Casimir bounds for spins 1/2 on a polyhedron of 6 triangles and 6 quadrilaterals

All 11 sites have spin s = 1/2. H = Σ J Sᵢ·Sⱼ over 21 bonds:
J = 2 on 1–2, 1–3, 1–4, 2–7, 3–6, 4–5, 5–11, 6–9, 7–8, 8–10, 9–10, 10–11
J = −1 on 2–3, 2–4, 3–4, 5–6, 5–7, 6–7, 8–9, 8–11, 9–11
Bound E₀, the lowest of its 2048 energies, by splitting H into solvable pieces.

Bounds are rounded outwards (lower ones down, upper ones up). Gaps, the slack and its shares come from the printed numbers.

If H is a sum of pieces, E₀ is at least the sum of their lowest eigenvalues. S(A) sums the spins on the sites A, so S(A)² = Σ s(s+1) + 2Σ Sᵢ·Sⱼ. Two such spins of sizes a and b, coupled to c (written a ⊗ b → c), have S(A)·S(B) = [c(c+1) − a(a+1) − b(b+1)]/2. Images are under the 12 symmetries generated by (3 4)(5 6)(9 11), (2 3)(6 7)(8 9) and (1 10)(2 8)(3 9)(4 11).

Minimizing each bond, E₀ ≥ −12×2×(1/2)×(1/2 + 1) − 9×(1/2)×(1/2) = −20.25. That would need S₁·S(2,3,4) = −3×0.75 = −2.25, below its minimum −1.25.

A star is a site with some of its neighbours. A linear program shares the couplings among stars:
  2 S₁·S(2,3,4) ≥ −2×(1/2)×(3/2 + 1) = −2.5; likewise S₁₀·S(8,9,11)
  2 S₅·S(4,11) ≥ −2×(1/2)×(1 + 1) = −2; likewise S₆·S(3,9) and S₇·S(2,8)
  −S₂·S₃ ≥ −(1/2)×(1/2) = −0.25; likewise S₂·S₄, S₃·S₄, S₈·S₉, S₈·S₁₁ and S₉·S₁₁
  −S₅·S₆ ≥ −(1/2)×(1/2) = −0.25; likewise S₅·S₇ and S₆·S₇
So E₀ ≥ −2×2.5 − 3×2 − 6×0.25 − 3×0.25 = −13.25. Triangles and tetrahedra such as S(1,2,3,4)² gain nothing. Bicliques such as S(1,2)·S(3,4) gain nothing.

Any state's mean energy bounds E₀ from above. A collinear state with 2, 3, 4, 8, 9, 11 down satisfies every bond and gives −12×0.5 − 9×0.25 = −8.25. In a coupled state Sᵢ acts as gᵢS(A) (projection theorem), with g = 1 at first. Joining A to B adds the energy K times the product S(A)·S(B), where K = Σ J gᵢgⱼ over the bonds between them:
  Align S(2,3,4) to 3/2: g = 1/3, inner bonds −3×1×0.25 = −0.75.
  Align S(5,6,7) to 3/2: g = 1/3, inner bonds −3×1×0.25 = −0.75.
  Align S(8,9,11) to 3/2: g = 1/3, inner bonds −3×1×0.25 = −0.75.
  S(8,9,11) with S₁₀, 3/2 ⊗ 1/2 → 1: product (2 − 3.75 − 0.75)/2 = −1.25, K = 3×2×(1/3) = 2, energy −2.5; g scales by (3.75 − 1.25)/2 = 5/4 and −1/4.
  S₁ with S(2,3,4), 1/2 ⊗ 3/2 → 1: product (2 − 0.75 − 3.75)/2 = −1.25, K = 3×2×(1/3) = 2, energy −2.5; g scales by (0.75 − 1.25)/2 = −1/4 and 5/4.
  S(1,2,3,4) with S(8,9,10,11), 1 ⊗ 1 → 2: product (6 − 2 − 2)/2 = 1, K = 0, energy 0; g scales by 1/2 and 1/2.
  S(1,2,3,4,8,9,10,11) with S(5,6,7), 2 ⊗ 3/2 → 1/2: product (0.75 − 6 − 3.75)/2 = −4.5, K = 6×2×(5/24)×(1/3) = 5/6, energy −3.75.
So E₀ ≤ −3×0.75 − 2×2.5 − 3.75 = −11, with S = 1/2.

method | certified E₀ | relative gap to −11.839
21 bonds | ≥ −20.250 | 71%
+ 107 stars | ≥ −13.250 | 12%
+ 11 triangles and tetrahedra | ≥ −13.250 | 12%
+ 12 bicliques | ≥ −13.250 | 12%
+ mixtures of S(A)², S(B)², S(A)·S(B) on pairs, ≤ 6 connected sites, stars or bicliques (<0.1 s) | ≥ −13.250 | 12%
SDP, ⟨O†O⟩ ≥ 0 for O linear in the spins (10 moments, <0.1 s) | ≥ −24.751 | 109%
SDP, O quadratic (116 moments, 0.2 s) | ≥ −11.929 | 0.76%
collinear | ≤ −8.250 | 30%
coupled | ≤ −11.000 | 7.1%
diagonalization (blocks ≤ 165, <0.1 s) | −11.840 to −11.839 | 0

Uncertified ⟨Sᵢ·Sⱼ⟩, averaged over images, in the ground state (coupled state in brackets): −0.398 (−0.417) on 1–2, 0.222 (0.250) on 2–3, −0.428 (−0.313) on 2–7, 0.195 (0.250) on 5–6. The last split's slack, −11.839 + 13.25 = 1.411, divides among its pieces by how far their means in that state (from unrounded correlations) exceed their minima:
piece | mean | minimum | share with images
2 S₅·S(4,11) | −1.714 | −2 | 61%
2 S₁·S(2,3,4) | −2.39 | −2.5 | 16%
−S₂·S₃ | −0.222 | −0.25 | 12%
−S₅·S₆ | −0.195 | −0.25 | 12%
Rounding makes the shares total 101%.

Diagonalization finds S = 1/2 for the ground state. It puts other total spins, led by 3/2, above −10.485, so at least 1.354 higher.